Second-order perturbation theory made rigorous: a lower bound on the ¹P° energy of Ir⁷¹⁺

In Ir⁷¹⁺, N = 6 electrons move around a fixed nucleus of charge Z = 77. In atomic units their nonrelativistic Hamiltonian is H = Σ h_i + Σ 1/r_ij, with h = −½∇² − Z/r and the second sum over the 15 pairs. We bound E, the lowest energy with total spin S = 0, orbital angular momentum L = 1 and odd parity, in the continuum and not just in a basis set. H conserves those and the z components of S and L, so we fix them all. States and levels of H always mean those of this sector. Working is shown rounded, but the final bounds have been verified in interval arithmetic from the exact integrals. Bounds on E are rounded outwards, and the windows between them come from the printed numbers. Some other working uses unrounded values, so its last digits may not match, and a number printed as zero may only be small.

Shells and pairs
The levels of h are −Z²/2n², which is −2964.5 for the K shell (1s) and −741.125 for the L shell (2s and 2p). Call everything orthogonal to them external, or X. There h ≥ −Z²/18 = −329.4. The lowest occupation of the shells is K²L⁴, with a one-electron energy of −(3/2)Z² = −8893.5. Its only ¹P° term comes from the configuration 1s² 2s 2p³. Call it Φ. Here are the hydrogenic pair states ψ, with the mean number of pairs that Φ has in each. The last column is the squared norm of the part of ψ/r₁₂ in which both electrons are external.
pair | number | ⟨r₁₂⟩ | ⟨1/r₁₂⟩ | both external
1s² ¹S | 1 | 0.02841 | 48.12 | 1136
1s2s ¹S | 1/2 | 0.08014 | 17.85 | 216
1s2s ³S | 3/2 | 0.08132 | 14.47 | 5.86
1s2p ¹P° | 3/2 | 0.06634 | 20.01 | 112
1s2p ³P° | 9/2 | 0.06989 | 17.38 | 26.0
2s² ¹S | 0 | 0.1099 | 11.58 | –
2s2p ¹P° | 3/2 | 0.08736 | 14.74 | 76.1
2s2p ³P° | 3/2 | 0.1157 | 10.23 | 9.44
2p² ¹S | 2/3 | 0.08873 | 16.69 | 194
2p² ³P | 3/2 | 0.09375 | 12.63 | 21.4
2p² ¹D | 5/6 | 0.09174 | 14.26 | 76.1
The pairs 2s² ¹S and 2p² ¹S have the same symmetry. The element between them is 0.02452 for r₁₂.

The upper bound
Summed over the pairs, the repulsion is 48.12 + (1/2)·17.85 + (3/2)·14.47 + (3/2)·20.01 + (9/2)·17.38 + (3/2)·14.74 + (3/2)·10.23 + (2/3)·16.69 + (3/2)·12.63 + (5/6)·14.26 = 266.4, so the hydrogenic state has the energy −8627.1. With Z − q in place of Z in its orbitals, it has −(3/2)(Z² − q²) + 3.460(Z − q). That is least at q = 1.15, and gives E ≤ −8629.1. Hydrogenic orbitals with the separate charges 76.6 for 1s, 75.3 for 2s and 74.4 for 2p, made orthogonal in order of n, give E ≤ −8630.4.

Floors under the other states
Bazley's inequality says that 1/r₁₂ ≥ Π(Π r₁₂ Π)⁻¹Π for any projector Π on pair states. For each pair we may choose Π according to where the other electrons are, since that commutes with everything that acts on the pair. Take Π to project on the KK, KL or LL pair states, whichever makes the number of K electrons 2. The resulting Hamiltonian conserves the occupation of the shells. With two K electrons, each pair within the K and L shells keeps a repulsion of 1/⟨r₁₂⟩. The exception is 2s² ¹S with 2p² ¹S, whose 2 × 2 matrix has to be inverted. That gives them 9.694 and 12.01, with −2.678 between them. All other pairs keep nothing.

In K²L³X, the K and L electrons must have spin 1/2. Of such terms, 1s² 2s² 2p with 1s² 2p³ ²P° keeps the least repulsion, 35.20 + 12.48 + 3·12.30 + (1/2)·15.07 + (3/2)·14.31 + 9.694 + (1/2)·11.45 + (3/2)·8.646 = 142.0 in 1s² 2s² 2p, likewise 155.3 in 1s² 2p³, and −2.2 between them. The lower eigenvalue of that matrix is 141.6. In the same way, each other occupation that occurs in the sector has a floor under its energy.
occupation | one-electron energy ≥ | lowest term | repulsion kept | floor
K²L³X | −8481.8 | 1s² 2s² 2p with 1s² 2p³ ²P° | 141.6 | −8340.2
K²L²X² | −8070.0 | 1s² 2s² with 1s² 2p² ¹S | 93.6 | −7976.4
KL⁵ | −6670.1 | – | 0 | −6670.1
KL⁴X | −6258.4 | – | 0 | −6258.4
KL³X² | −5846.7 | – | 0 | −5846.7
L⁶ | −4446.8 | – | 0 | −4446.8
L⁵X | −4035.0 | – | 0 | −4035.0
L⁴X² | −3623.3 | – | 0 | −3623.3
Of the remaining occupations that symmetry doesn't rule out, K²LX³ has the lowest floor, −7598.4.
Φ itself keeps a repulsion of 210.1, for an energy of −8683.4. So far, then, E ≥ −8683.4.

Treating Φ exactly
We needn't give up any repulsion in Φ. Let μ = ⟨Φ|H|Φ⟩ = −8627.1, and let R = (H − μ)Φ be the residual. Divide the states orthogonal to Φ into parts, such that H is at least the operator that equals μ + g_c on part c, and let w_c be the squared norm of R in that part. For a state aΦ + Σ χ_c, completing the square in each χ_c gives
⟨H − μ + x⟩ ≥ x|a|² + Σ [2 Re(a⟨χ_c|R⟩) + (x + g_c)|χ_c|²] ≥ [x − Σ w_c/(x + g_c)]|a|².
So E ≥ μ − x whenever every x + g_c is positive and x ≥ Σ w_c/(x + g_c). This is the Feshbach–Schur, or Löwdin, bound. Each gap g_c is a floor less μ.

Since Φ is an eigenstate of Σ h_i, R is just the part of (Σ 1/r_ij)Φ that is orthogonal to Φ. Its weight in K²L²X² is (3/2)·76.1 + (3/2)·9.44 + (2/3)·194 + (3/2)·21.4 + (5/6)·76.1 = 353. Its weight in K²L³X can be estimated from the spherical mean Y(r) of the potential that an outer electron feels from the others. The external part of Y times its orbital has a squared norm of ⟨Y²⟩ less the part within K and L, which is 5825 − 5115 = 710 for 2s and 6728 − 6060 = 668 for 2p. That adds up to 2712 over the outer electrons, and with exchange and the other moves it is 2277. Its whole squared norm is the variance σ² = 4897, and the lowest gap is g = 287.0. Temple's inequality would give x = σ²/g = 17.1. Our inequality with a single part needs x(x + 287.0) = 4897, or x = 16.2. But not all of R lies at the lowest floor. With one part for each occupation, x = 8.9:
part | weight w | gap g | w/(x + g)
K²L³X | 2277 | 287.0 | 7.7
K²L²X² | 353 | 650.7 | 0.5
KL⁵ | 158 | 1957 | 0.1
KL⁴X | 530 | 2369 | 0.2
KL³X² | 401 | 2780 | 0.1
L⁶ | 3.46 | 4180 | 0.0
L⁵X | 37.1 | 4592 | 0.0
L⁴X² | 1136 | 5004 | 0.2

Step 1
We can divide a part further by the hydrogenic shell n of its external electrons, counting the continuum as n = ∞. Beyond shell n, each has h ≥ −Z²/2(n + 1)². At each step we try separating the next shell wherever we can, as far as n = 4 for one external electron and n = 3 for two.

Fixing the angular momentum l of a lone external electron fixes the parity of the others and limits their L, which can rule out their lowest term. In each part of K²L³X that isn't yet divided by l, we try separating the l with the most weight among those that would raise the floor.

The Hamiltonian H′ behind the floors discards D = H − H′ ≥ 0, whose mean in Φ is Δ = 266.4 − 210.1 = 56.3. With P = |Φ⟩⟨Φ|, our bound amounts to dropping (1 − P)D(1 − P). If we drop (1 − τP)D(1 − τP) instead, R is multiplied by τ, and Φ loses (1 − τ)²Δ. Writing s = Σ w_c/(x + g_c), the condition becomes x ≥ (1 − τ)²Δ + τ²s, which at the best τ is x ≥ sΔ/(s + Δ).

Of the seven divisions that we try, we list the best two.
try | x falls by
separate n = 3 in K²L³X | 1.6
separate n = 3 in K²L²X² | 0.1
use the discarded repulsion | 1.2
So we separate n = 3 in K²L³X. Then x = 7.3, with:
part | weight w | gap g | w/(x + g)
K²L³X with n = 3 for X | 786 | 287.0 | 2.7
K²L³X with n ≥ 4 for X | 1491 | 431.1 | 3.4

Step 2
The floors don't need any repulsion in Φ. So where Π would put a pair's electron back in the L shell to make K²L⁴, we can instead project on pairs with that electron in shell n = 3. The largest eigenvalue of r₁₂ is under 13.62/Z with a K partner and 16.81/Z with an L partner, so that shell's floor in K²L³X rises by 77(2/13.62 + 3/16.81) = 25.0. But Φ then keeps only its KK repulsion, so Δ grows to 231.2.

Of the eight divisions that we try, we list the best one.
try | x falls by
separate n = 4 in K²L³X | 0.4
let the n = 3 electron of K²L³X feel the repulsion | 0.2
use the discarded repulsion | 0.8
So we use the discarded repulsion. Then x = 6.5, with s = 7.3.

Step 3
Of the eight divisions that we try, we list the best three.
try | x falls by
separate l = 1 in K²L³X with n = 3 for X | 0.0
separate n = 4 in K²L³X | 0.3
separate n = 3 in K²L²X² | 0.1
let the n = 3 electron of K²L³X feel the repulsion | −0.4
So we separate n = 4 in K²L³X. Then x = 6.2, with:
part | weight w | gap g | w/(x + g)
K²L³X with n = 4 for X | 220 | 431.1 | 0.5
K²L³X with n ≥ 5 for X | 1271 | 497.8 | 2.5

Step 4
Of the eight divisions that we try, we list the best three.
try | x falls by
separate l = 1 in K²L³X with n = 3 for X | 0.0
separate l = 1 in K²L³X with n ≥ 5 for X | 0.0
separate n = 3 in K²L²X² | 0.1
let the n = 3 electron of K²L³X feel the repulsion | −0.4
We keep a try only if it lowers x by at least 0.2, before rounding. Here none does, so we stop.

The proof
Take x = 6.2. The lowest gap of any state is 287.0, so every x + g_c is positive, and Σ w_c/(x + g_c) = 786.08/293.15 + 220.42/437.26 + 1270.5/503.96 + 353.45/656.92 + 158.14/1963.2 + 530.36/2374.9 + 401.45/2786.7 + 3.4555/4186.6 + 37.057/4598.3 + 1135.9/5010.0 = 6.93. With Δ = 56.28, that makes sΔ/(s + Δ) = 6.17 ≤ x. So E ≥ μ − 6.2, with μ ≥ −8627.2.

Result
−8633.4 ≤ E ≤ −8630.4. The window of 3.0 is 1.1% of the hydrogenic state's repulsion, where Bazley's inequality alone left 53.0. For comparison, we try the hydrogenic states of eight other terms, each at its best q. Six come out below our window, and the highest of those is 1s² 2s 2p³ ³P°. It has a repulsion of 3.401Z, so with q = 1.13 its energy is at most −8633.5. That proves that the lowest ¹P° state lies at least 0.1 above the lowest ³P° state.